Quantum Max Cut on a graph with 6 vertices and 11 edges

On 6 qubits, hᵢⱼ = (1 − SWAPᵢⱼ)/2 projects on a singlet. Bound the top eigenvalue λ of Σ hᵢⱼ over the 11 edges 1–2, 1–4, 1–6, 2–3, 2–5, 2–6, 3–4, 3–6, 4–5, 4–6, 5–6.

Bounds are rounded outwards (lower ones down, upper ones up). Percentages come from the printed bounds, and the share of λ that the matching achieves is rounded down.

Any state's score bounds λ from below. A maximum cut, {1,3,5} | {2,4,6}, misses 2–6, 4–6, and scores 9/2 as a product state. Singlets on the matching 1–6, 2–5, 3–4 leave 1/4 on the other edges, and score 3 + 8/4 = 5.

From above, a star of d edges has Σh ≤ (d+1)/2, so the positive parts of 2⟨h⟩ − 1 form a fractional matching. Its dual, yᵢ + yⱼ ≥ 1 with y = 1/2 on every vertex, gives λ ≤ (11 + 3)/2 = 7.

Squares of Hermitian operators are nonnegative, and expand by h² = h and {hᵢⱼ, hᵢₖ} = (hᵢⱼ + hᵢₖ − hⱼₖ)/2. Images are under the 12 symmetries generated by (3 5), (2 4) and (1 3).
  (2 − (h₁₂ + h₂₃ + h₂₅ + h₂₆))² = 4 − 1.5(h₁₂ + h₂₃ + h₂₅ + h₂₆) − 0.5(h₁₃ + h₁₅ + h₁₆ + h₃₅ + h₃₆ + h₅₆), weight 1, 2 images
  (2 − (h₁₆ + h₂₆ + h₃₆ + h₄₆ + h₅₆))² = 4 − (h₁₆ + h₂₆ + h₃₆ + h₄₆ + h₅₆) − 0.5(h₁₂ + h₁₃ + h₁₄ + h₁₅ + h₂₃ + h₂₄ + h₂₅ + h₃₄ + h₃₅ + h₄₅), weight 1
The weighted sum is ≥ 0, with constant 2×4 + 4 = 12. Dropping non-edges, each coefficient of −h should reach 2:
  1–2, 1–4, 2–3, 2–5, 3–4, 4–5: 1.5 + 0.5 = 2
  1–6, 3–6, 5–6: 2×0.5 + 1 = 2
  2–6, 4–6: 1.5 + 1 = 2.5
So λ ≤ 12/2 = 6.

An eigenstate of total spin 0 attains this, so λ = 6 exactly, and the stars are 17% off. At level k of a hierarchy, a semidefinite program finds the best sum of squares of degree-k polynomials in Paulis or swaps:
  Pauli level 1 (5 moments): λ ≤ 8.0001, 33% off
  swap level 1 (13 moments): λ ≤ 6.00001, <0.001% off

Total spin 3 scores 0. For each lower total spin S, the top eigenvalue, and its bound from swap level 1 with ⟨hS²⟩ = S(S+1)⟨h⟩ imposed:
  S = 2, irrep [5,1], dimension 6 − 1 = 5: 3; bound 3.001
  S = 1, irrep [4,2], dimension 15 − 6 = 9: 5; bound 5.001
  S = 0, irrep [3,3], dimension 20 − 15 = 5: 6; bound 6.001
Only S = 0 has a bound reaching λ.

By the printed squares alone, the matching achieves 5/6 ≥ 83.3% of λ.